Consistent marginals for a spin-½ chain of period two with XXZ, XX, ZX and X terms

Each cell n ∈ ℤ has two spins ½, with Pauli matrices (Xₙ, Yₙ, Zₙ) and (X′ₙ, Y′ₙ, Z′ₙ), and

H = Σₙ [−X′ₙXₙ₊₁Z′ₙ₊₁ − X′ₙXₙ₊₁ + 0.5 (Z′ₙXₙ₊₁ + X′ₙ)].

Bound the ground-state energy per cell, e, by requiring a cluster's density matrix to look translation invariant.

Gaps and percentages come from the printed, rounded numbers, unless stated otherwise.

On the consecutive sites 1′, 2, 2′, sharing each term equally among its copies gives

K = −X′₁X₂Z′₂ − X′₁X₂ + (1/2) Z′₁X₂ + (1/4) (X′₁ + X′₂),

whose translates add up to H. The lowest of the 8 levels of K is −2.3375. The lowest is a root of 16λ⁴ − 92λ² + 25. So e ≥ −2.338 (bounds are verified and rounded outwards). Averaged over translations, the true state has the same reduced density matrix (marginal) on sites 1′ and on 2′, and minimizing ⟨K⟩ under that condition raises the bound to −2.057. To see what matters, each row below requires one more operator to have the same mean on all its copies in the cluster. Each was picked for its gain and simplicity, from up to 13 tried at that step.

operator | copies' means in the previous optimal density matrix | e ≥ | part of the full gain so far
Z′ₙ | 0.22, 0.97 | −2.057 | 100%

The multipliers of these conditions add terms that cancel between translates. Rounded, they give the certificate

K′ = −X′₁X₂Z′₂ − X′₁X₂ + 0.5 Z′₁X₂ + 0.25 X′₁ + 0.25 X′₂ − 0.5 Z′₁ + 0.5 Z′₂.

The lowest of the 8 levels of K′ is −2.0621. The lowest is a root of 16λ⁴ − 124λ² − 80λ + 73. So e ≥ −2.063. The last row's −2.057 uses the multipliers before rounding, in a separate certificate.

On sites 1′…3′, equal shares give −2.1277, and equal marginals on 1′, 2, 2′ and on 2′, 3, 3′ give −2.0170.

operator | copies' means in the previous optimal density matrix | e ≥ | part of the full gain so far | lost if only this row is dropped (from unrounded values)
Z′ₙ | 0.28, 0.55, 0.90 | −2.0327 | 86% | 34%
X′ₙXₙ₊₁ | 0.824, 0.783 | −2.0195 | 98% | 12%
XₙX′ₙ | 0.801, 0.822 | −2.0176 | 99.5% | 2%

Rounded, the multipliers of these conditions give

K″ = −0.5 X′₁X₂Z′₂ − 0.5 X′₂X₃Z′₃ + 0.18 X′₁X₂ − 1.18 X′₂X₃ + 0.25 Z′₁X₂ + 0.25 Z′₂X₃ + 0.16 X′₁ + 0.18 X′₂ + 0.16 X′₃ + 0.14 Z′₁ − 0.5 Z′₂ + 0.36 Z′₃ − 0.12 X₂X′₂ + 0.12 X₃X′₃.

The lowest of the 32 levels of K″ is −2.0178. So e ≥ −2.0178. The last row's −2.0176 uses the multipliers before rounding, and the full −2.0170 uses all the conditions, in separate certificates.

Matrix-product states of bond dimension χ give e ≤ −2.01399 (χ = 2) and −2.01400 (χ = 4 to 32). The best product state found has −1.98711, so the correlation energy is about 0.02689. The table's three lower bounds impose no condition, equal means for the terms of H, and equal marginals. The gap from the third to −2.01400 is given relative to the correlation energy.

best cluster tried of each length | states | no condition | terms of H | marginals | gap | time
1′, 2, 2′ | 8 | −2.338 | −2.189 | −2.057 | 160% | 0.3 s
1…2′ | 16 | −2.338 | −2.189 | −2.057 | 160% | 0.01 s
1′…3′ | 32 | −2.1277 | −2.025 | −2.0170 | 11% | 0.01 s
1…3′ | 64 | −2.1277 | −2.025 | −2.0170 | 11% | 0.04 s
1′…4′ | 128 | −2.092 | −2.0164 | −2.01436 | 1.3% | 0.2 s
1…4′ | 256 | −2.092 | −2.0164 | −2.01436 | 1.3% | 3 s

Hence −2.01436 ≤ e ≤ −2.01400. The lower bound comes from the marginals on sites 1′…4′, by a separate certificate that is not printed. On sites 1…4′, operators outside H close 85% of the gap left at −2.0164.

uncertified mean | optimum on 3 spins | on 8 | trial state
X′ₙXₙ₊₁Z′ₙ₊₁ | 0.611 | 0.513 | 0.511
X′ₙXₙ₊₁ | 0.780 | 0.818 | 0.819
Z′ₙXₙ₊₁ | −0.550 | −0.550 | −0.550
X′ₙ | −0.780 | −0.818 | −0.819
Z′ₙ | 0.550 | 0.550 | 0.550

The optimum has entropy under 0.01 bits on sites 1′, 2, 2′ but 0.16 on 1′, a drop that no translation-invariant state can have. On 1…4′ the drop is 0.061 bits.

With coefficient g on O = X′ₙ, equal marginals within sites 1′…4′ and freshly optimized trial states with χ ≤ 16 give:

g | e ≥ | e ≤ | product state | gap | ⟨O⟩ at the optimum | in the trial state
0.25 | −1.81330 | −1.81271 | −1.78076 | 1.8% | −0.790 | −0.791
0.5 | −2.01436 | −2.01400 | −1.98711 | 1.3% | −0.818 | −0.819
0.75 | −2.22187 | −2.22165 | −2.19904 | 0.97% | −0.842 | −0.842
1 | −2.43484 | −2.43470 | −2.41567 | 0.74% | −0.862 | −0.862
1.5 | −2.873931 | −2.873877 | −2.860294 | 0.40% | −0.893 | −0.893